One electron on the bare nuclei of C₃H₉N (SMILES CCNC)

The 13 nuclei of C₃H₉N are fixed by this idealized Z-matrix, in bohr and degrees:
C1
C2 C1 2.85
N3 C2 2.75 C1 110
C4 N3 2.75 C2 111 C1 180
H5 C1 2.05 C2 111 N3 −60
H6 C1 2.05 C2 111 N3 60
H7 C1 2.05 C2 110 N3 180
H8 C2 2.05 C1 109 H5 180
H9 C2 2.05 C1 109 H5 60
H10 N3 1.95 C2 110 C1 −60
H11 C4 2.05 N3 109 C2 180
H12 C4 2.05 N3 111 C2 −60
H13 C4 2.05 N3 112 C2 60
One nonrelativistic electron in ℝ³ has H = −½Δ − Σ Zᵢ/rᵢ in atomic units. We enclose the deepest levels of this ion, C₃H₉N³³⁺.

Bounds are rounded outwards (lower ones down, upper ones up). Percentages come from the printed numbers.

Near a nucleus Z, the other 12 attract by Φ + U₁ + U₂ + …, where the multipole Uₗ has the angular mean square (Mₗrˡ)²/(2l+1), so M₁ is the field. Its 1s level should be near e = −Z²/2 − Φ. Distances are shown rounded, but all sums use them unrounded.
C1: Φ = 6/2.85 + 7/4.59 + 6/7.05 + 3×1/2.05 + 2×1/4.02 + 1/4.99 + 1/8.51 + 1/7.67 + 1/7.70 ≈ 7.022, so e ≈ −25.022. The fields, 0.74 from C2, 0.33 from N3, 0.24 from H5, 0.24 from H6 and 8 more, combine to M₁ = 1.08; M₂ = 0.237 and M₃ = 0.201.
C2: Φ = 6/2.85 + 7/2.75 + 6/4.53 + 2×1/4.06 + 1/4.04 + 2×1/2.05 + 1/3.88 + 1/6.30 + 1/5.03 + 1/5.06 ≈ 8.503, so e ≈ −26.503. The fields, 0.93 from N3, 0.74 from C1, 0.29 from C4, 0.24 from H8 and 8 more, combine to M₁ = 0.924; M₂ = 0.308 and M₃ = 0.251.
N3: Φ = 6/4.59 + 2×6/2.75 + 2×1/5.09 + 1/6.37 + 2×1/3.94 + 1/1.95 + 1/3.93 + 1/3.98 + 1/3.999 ≈ 7.998, so e ≈ −32.498. The fields, 0.79 from C2, 0.79 from C4, 0.29 from C1, 0.26 from H10 and 8 more, combine to M₁ = 0.982; M₂ = 0.371 and M₃ = 0.222.
C4: Φ = 6/7.05 + 6/4.53 + 7/2.75 + 2×1/7.65 + 1/8.56 + 2×1/4.99 + 1/3.84 + 3×1/2.05 ≈ 7.223, so e ≈ −25.223. The fields, 0.93 from N3, 0.29 from C2, 0.24 from H11, 0.24 from H12 and 8 more, combine to M₁ = 1.21; M₂ = 0.301 and M₃ = 0.227.

Cutting space into disjoint balls and their exterior, with Neumann conditions, lowers every level. For a nucleus alone in a ball of radius d, the slopes of hydrogen's regular s and p solutions at Zd give floors, in units of Z²: N (d = 0.8) has its first two levels above −0.503×49 and −0.181×49; C (d = 0.9) has its first two levels above −0.504×36 and −0.183×36; H (d = 0.6) has no level under −2.557. In N3's ball the others attract by at most Σ Z/(distance − 0.8) ≈ 6/3.79 + 2×6/1.95 + 2×1/4.29 + 1/5.57 + 2×1/3.14 + 1/1.15 + 1/3.13 + 1/3.18 + 1/3.20, which rounds up to 10.9. The exterior's potential is harmonic, so it is lowest on some ball's surface. For each ball, here are that attraction, the floors under its first two levels, and the floor under the potential on its surface.
ball | others | first | second | surface
C1 | 9.9 | −28.1 | −16.5 | −16.6
C2 | 12.3 | −30.5 | −18.9 | −19.0
N3 | 10.9 | −35.6 | −19.8 | −19.7
C4 | 10.3 | −28.5 | −16.9 | −17.0
H10 (the worst H) | 12.1 | −14.7 | – | −13.8
So at most 4 levels lie under ρ = −19.8, set by N3's second level, and the ground energy is at least −35.6, against −578 for the united atom.

With that count, Temple's lower bound lies about σ²/(−19.8 − e) under the energy of a trial function with variance σ². A plain 1s has σ² ≈ M₁²/Z² + 9M₂²/2Z⁴ + 45M₃²/Z⁶. The factor 1 + Σ Uₗ(1/(lZ²) + r/((l+1)Z)), over l ≤ L, cancels those multipoles and gains about 9M₁²/4Z⁴ + 15M₂²/2Z⁶ + 525M₃²/8Z⁸.
C1: σ² ≈ 1.08²/36 + 0.237²/288 + 0.201²/1037 ≈ 0.033, and with every remainder bounded it is at most 0.033, costing 0.033/5.22 = 0.0063. Polarizing gains 0.0020 + 9.0×10⁻⁶ + 1.6×10⁻⁶, and leaves σ² ≤ 0.00042, 0.00011, 5.2×10⁻⁵ for L = 1, 2, 3.
C2: σ² ≈ 0.924²/36 + 0.308²/288 + 0.251²/1037 ≈ 0.024, and with every remainder bounded it is at most 0.025, costing 0.025/6.70 = 0.0037. Polarizing gains 0.0015 + 1.5×10⁻⁵ + 2.5×10⁻⁶, and leaves σ² ≤ 0.00049, 0.00012, 3.3×10⁻⁵ for L = 1, 2, 3.
N3: σ² ≈ 0.982²/49 + 0.371²/534 + 0.222²/2614 ≈ 0.020, and with every remainder bounded it is at most 0.021, costing 0.021/12.7 = 0.0017. Polarizing gains 0.00090 + 8.8×10⁻⁶ + 5.6×10⁻⁷, and leaves σ² ≤ 0.00029, 3.2×10⁻⁵, 8.5×10⁻⁶ for L = 1, 2, 3.
C4: σ² ≈ 1.21²/36 + 0.301²/288 + 0.227²/1037 ≈ 0.041, and with every remainder bounded it is at most 0.042, costing 0.042/5.42 = 0.0077. Polarizing gains 0.0025 + 1.5×10⁻⁵ + 2.0×10⁻⁶, and leaves σ² ≤ 0.00065, 0.00015, 7.9×10⁻⁵ for L = 1, 2, 3.

Lehmann's method treats the 4 functions together: if (H−λ)(H−ρ) is negative on the span of m of them, m levels lie between λ and ρ. Terms between sites are bounded by Cauchy–Schwarz. This and Ritz's upper bounds take 0.5 s of interval arithmetic. The table has each level's enclosure without polarization, its widths before rounding as L grows, and the best enclosure.
level | near | L=0 | widths at L=1, 2, 3 | best | width/Φ
1 | N3 | [−32.5001, −32.4984] | 2×10⁻⁵, 2×10⁻⁶, 6×10⁻⁷ | [−32.4993825, −32.4993818] | 9×10⁻⁶%
2 | C2 | [−26.5064, −26.5027] | 7×10⁻⁵, 2×10⁻⁵, 5×10⁻⁶ | [−26.504250, −26.504244] | 7×10⁻⁵%
3 | C4 | [−25.2307, −25.2230] | 0.0001, 3×10⁻⁵, 1×10⁻⁵ | [−25.22560, −25.22557] | 0.0004%
4 | C1 | [−25.0282, −25.0218] | 8×10⁻⁵, 2×10⁻⁵, 1×10⁻⁵ | [−25.023873, −25.023862] | 0.0002%

The C levels spread over at least 1.48, from C2 up to C1. To more digits C4's e is in [−25.2230109, −25.2230108], so level 3 lies between 0.00255 and 0.00259 below it. The balls' −35.6 was 9.5% too low.